Lehmann's bounds on three ¹Σ⁺ levels of NeF¹⁷⁺ at R = 0.8 bohr

Two electrons move in the continuum around fixed nuclei: Ne and F are a distance R apart, where R = 0.8. In atomic units Ĥ = h₁ + h₂ + 1/r₁₂, with h = −∇²/2 − 10/r_Ne − 9/r_F. Energies omit the nuclear repulsion, 90/0.8 = 112.5. The point group is C∞v, of whose rotations about the z axis only multiples of 45° are used to sort the states. In the sector ¹Σ⁺ (totally symmetric), the levels are E₀ ≤ E₁ ≤ …, with each multiplet counted once. Enclose the lowest few together.

Energy bounds are rounded outwards (lower ones and ρ down, upper ones up), and certified gaps are rounded up. Heights above E₀ and their percentages come from the printed bounds.

The states of h below −12.1 are counted by the eigenvalues above 1 of its Birman–Schwinger kernel. Expanding that in 1300 Sturmians, with a bound on the rest, shows that eigenvalue number 18 is at most 0.968, so there are only 17: 7×σ + 4×π + δ. Gaussian orbitals |i⟩ approximate those, and 4×σ + 2×π more allow for correlation. Bounds on their residuals prove h ≥ Σ eᵢ|i⟩⟨i| − 12.1(1 − P), where P projects on all 25. These are the main ones used below, with their radius about the centre of charge, their mean inverse distance from each kind of centre (which shows where they sit) and their e:

orbital | √⟨r²⟩ | ⟨1/r_Ne⟩ | ⟨1/r_F⟩ | e
1σ | 0.411 | 9.98 | 1.27 | −61.343
2σ | 0.453 | 1.28 | 8.96 | −53.112
3σ | 0.415 | 2.60 | 2.42 | −27.388
4σ | 0.78 | 2.54 | 1.06 | −20.885
5σ | 0.85 | 1.12 | 2.35 | −19.012

Without repulsion a configuration has its bare energy, the sum of its e. A state with an electron outside P is only known to lie above −61.343 − 12.1 = −73.443, a ceiling on every bound from these orbitals. Bazley's projection restores part of the repulsion: by Cauchy–Schwarz, 1/r₁₂ is at least the operator that is (Q r₁₂ Q)⁻¹ on a set Q of configurations and 0 elsewhere, so that replacement lowers every level.

Alone in Q, a configuration is lifted by 1/⟨r₁₂⟩, which is less than its true ⟨1/r₁₂⟩, while the others stay at their bare energies. The lowest few are:

sector | configuration | bare | ⟨r₁₂⟩ | bare + 1/⟨r₁₂⟩ | ⟨1/r₁₂⟩
¹Σ⁺ | (1σ)² | −61.343 − 61.343 = −122.686 | 0.2202 | −118.14 | 6.23
¹Σ⁺ | 1σ 2σ | −61.343 − 53.112 = −114.455 | 0.8083 | −113.22 | 1.30
¹Σ⁺ | (2σ)² | −53.112 − 53.112 = −106.224 | 0.2458 | −102.16 | 5.59
¹Σ⁺ | 1σ 3σ | −61.343 − 27.388 = −88.731 | 0.5264 | −86.83 | 2.59
¹Σ⁺ | 1σ 4σ | −61.343 − 20.885 = −82.228 | 0.5744 | −80.49 | 2.47
¹Σ⁺ | 2σ 3σ | −53.112 − 27.388 = −80.500 | 0.5560 | −78.70 | 2.42
¹Σ⁺ | 1σ 5σ | −61.343 − 19.012 = −80.355 | 1.076 | −79.43 | 1.11

That projection supplies a ρ ≤ Eₙ. Take the lowest n Ritz functions ψ of K correlated Gaussians, with upper bounds λ and residuals r = (Ĥ − λ)ψ. If their matrix of (Ĥ − x)(Ĥ − ρ) has k negative eigenvalues, then at least k levels lie between x and ρ, so Eₙ₋ₖ > x. That is Lehmann's bound. Even with half its kinetic energy, h is certified to stay above −128. So with T the electrons' kinetic energy and any s > 0, Ĥ + c ≥ (T + s)/2 for c = 256 + s/2. Dividing the product by Ĥ + c gives a weighted bound, in which (ρ + c)μ takes the place of ‖r‖² when x is near λ, for a certified μ ≥ 2⟨r|(T + s)⁻¹|r⟩. For comparison, "one by one" estimates the gap from applying that to single functions from the top down, each taking as its ρ the better of the result for the level above and Bazley's bound on it.

¹Σ⁺ has 11·12/2 (σ⊗σ) + 6·7/2 (π⊗π) + 1·2/2 (δ⊗δ) = 88 configurations. With Q made from the lowest orbitals:

orbitals | size of Q | E₀ ≥ | E₁ ≥ | E₂ ≥ | E₃ ≥
1 | 1 | −118.145 | −114.455 | −106.224 | −88.731
2 | 3 | −118.133 | −113.207 | −102.140 | −88.731
3 | 6 | −118.055 | −113.186 | −102.051 | −86.766
5 | 7 | −118.050 | −113.186 | −102.049 | −86.759
8 | 13 | −117.968 | −113.181 | −102.034 | −86.747
12 | 25 | −117.931 | −113.175 | −101.934 | −86.647
17 | 39 | −117.907 | −113.173 | −101.907 | −86.611
21 | 61 | −117.731 | −113.160 | −101.763 | −86.582
25 | 88 | −117.311 | −113.153 | −101.361 | −86.382

Take n = 3, ρ = −86.39, s = 50 and c = 281. In brackets is each Ritz value's gap to its weighted lower bound, with both rounded outwards:

K | λ₀ | λ₁ | λ₂ | seconds
12 | −115.733 (10.475) | −112.369 (10.947) | −100.046 (17.343) | 0.5
24 | −116.453 (1.594) | −112.988 (1.326) | −100.633 (2.925) | 1
48 | −116.548 (0.125) | −113.061 (0.172) | −100.721 (0.402) | 2.4
96 | −116.556 (0.012) | −113.070 (0.017) | −100.733 (0.023) | 7.1
192 | −116.55667 (0.00061) | −113.07162 (0.00089) | −100.7341 (0.0016) | 24
384 | −116.55669 (0.00019) | −113.07166 (0.00013) | −100.73421 (0.00044) | 84

At K = 384, the certified gaps compare with the estimates from the matrix's diagonal alone:

level | ‖r‖²/(ρ − λ) | unweighted gap | μ(ρ + c)/(ρ − λ) | weighted gap | one by one
E₀ | 50.7/30.16669 ≈ 1.7 | 1.7 | 2.75×10⁻⁵·194.61/30.16669 ≈ 0.00018 | 0.00019 | 0.0013
E₁ | 49.3/26.68166 ≈ 1.8 | 1.9 | 1.68×10⁻⁵·194.61/26.68166 ≈ 0.00012 | 0.00013 | 0.00025
E₂ | 33.7/14.34421 ≈ 2.3 | 2.4 | 3.19×10⁻⁵·194.61/14.34421 ≈ 0.00043 | 0.00044 | 0.00043

level | leading configurations (uncertified) | best enclosure | height above E₀
E₀ | (1σ)² 99% | [−116.55688, −116.55669] | —
E₁ | 1σ 2σ over 99% | [−113.07179, −113.07166] | [3.48490, 3.48522] (±0.0046%)
E₂ | (2σ)² over 99% | [−100.73465, −100.73421] | [15.82204, 15.82267] (±0.0020%)